A Delsarte–Yudin test of the axes through the vectors with 4 nonzero entries ±1 in 9 dimensions as a ground state of exp(−2r²) on ℝP⁸

N = 1008 undirected axes in ℝ⁹ act as classical particles. Two at an angle θ have the distance r = sin θ. The energy E sums exp(−2r²) over all 507528 pairs, and E₀ is its minimum. The candidate is the axes through the vectors in ℝ⁹ with 4 entries ±1 and any others 0, normalized.

Bounds are rounded outwards (lower ones down, upper ones up). Unlike other decimals, differences from a bound (also as percentages) use its printed value, and shares of the slack are rounded so that they add up.

A vector that shares j nonzero positions with a given one, i of them with the opposite sign, can be chosen in C(4, j) C(j, i) C(5, 4 − j) 2^(4 − j) ways, and the inner product is (j − 2i)/4. Opposite points share an axis, so the counts at ± each inner product are added and halved.

With t = cos²θ, a pair has f(t) = exp(2t − 2). The zonal polynomials of ℝP⁸ are P₁ = (9t − 1)/8, P₂ = (143t² − 66t + 3)/80, P₃ = (221t³ − 195t² + 39t − 1)/64, P₄ = (969t⁴ − 1292t³ + 510t² − 60t + 1)/128, P₅ = (37145t⁵ − 66861t⁴ + 40698t³ − 9690t² + 765t − 9)/2048, … Decimals are calculated from unrounded values, and then rounded.
t | partners n | f | P₁ | P₂ | P₃ | P₄ | P₅
0 | 283 | 0.13533528 | −1/8 | 3/80 | −1/64 | 1/128 | −9/2048
1/16 | 440 | 0.15335497 | −7/128 | −29/4096 | 2989/262144 | −0.0082692 | 0.0048399
1/4 | 244 | 0.22313016 | 5/32 | −73/1280 | 1/4096 | 377/32768 | −0.0060401
9/16 | 40 | 0.41686202 | 65/128 | 2847/20480 | −5851/262144 | −0.033763 | −0.0015520
So E/N = ½ Σ n f = 88.447155. The candidate's structure factors S_k = 1 + Σ n P_k are S₁ = 0, S₂ = 91/640, S₃ = 6241/8192, S₄ = 269807/262144, S₅ = 0.35005, so it's a 1-design. Any configuration's S_k are sums of squares, and for h = Σ c_k P_k,
2E/N = 1008c₀ − h(1) + Σ n (f − h) + Σ_(k≥1) c_k S_k.
A bound needs h ≤ f and c₁, c₂, … ≥ 0.

Interpolating f at its own 0, 1/16, 1/16, 1/4, 1/4, 9/16, 9/16 gives Newton coefficients 0.13533528, 0.28831494, 0.29431994, 0.21844144, 0.11627445, 0.054180586, 0.020070884, and h = 0.17633386 + 0.40183767 P₁ + 0.28547849 P₂ + 0.1058553 P₃ + 0.025208272 P₄ + 0.0041916583 P₅ + 0.00043246977 P₆. It proves E₀/N ≥ 88.3725, and misses the candidate by (c₂S₂ + c₃S₃ + c₄S₄ + c₅S₅ + c₆S₆)/2 ≈ 0.075.

In an ideal 4-design, the 1007 partners would have Σt = 111, Σt² = 325/11, Σt³ = 1537/143, Σt⁴ = 641/143. Radau quadrature puts them at 0 and the roots of 3653t² − 2054t + 193, that is at 0, 0.1193, 0.443, with weights 384.9, 508.4, 113.7. Let h touch f nearby. The divided differences of f at 0, 1/5, 1/5, 2/5, 2/5 are
order 0: 0.13533528, 0.20189652, 0.20189652, 0.30119421, 0.30119421
order 1: 0.33280617, 0.40379304, 0.49648847, 0.60238842
order 2: 0.35493431, 0.46347717, 0.52949977
order 3: 0.27135714, 0.33011302
order 4: 0.14688968
Newton's products expand as
t = 1/9 + (8/9) P₁
t(t − 1/5) = 4/495 + (136/585) P₁ + (80/143) P₂
t(t − 1/5)² = 128/32175 + (224/2925) P₁ + (656/2431) P₂ + (64/221) P₃
t(t − 1/5)²(t − 2/5) = 64/160875 + (4064/248625) P₁ + (3728/46189) P₂ + (512/3315) P₃ + (128/969) P₄
So h = 0.17631986 + 0.40152425 P₁ + 0.28364552 P₂ + 0.1012701 P₃ + 0.019403384 P₄. The slack f − h = t(t − 1/5)²(t − 2/5)² f⁽⁵⁾(ξ)/120 is nonnegative, like every derivative of f. Hence E₀/N ≥ (1008c₀ − h(1))/2 ≈ (1008 × 0.17631986 − 0.9821631)/2, and
88.3741 ≤ E₀/N ≤ 88.4472.

These bounds differ by 0.0731, which is 22% of the 0.337 saved over random positions. Of the slack, 2.3% comes from t = 1/16, 0.1% from t = 1/4, 3.5% from t = 9/16, 27.6% from S₂, 52.8% from S₃ and 13.7% from S₄.

Lower degrees give 84.9 (degree 1, contacts at 0.11), 87.97 (degree 2, contacts at 0, 0.266) and 88.349 (degree 3, contacts at 0.048, 0.385).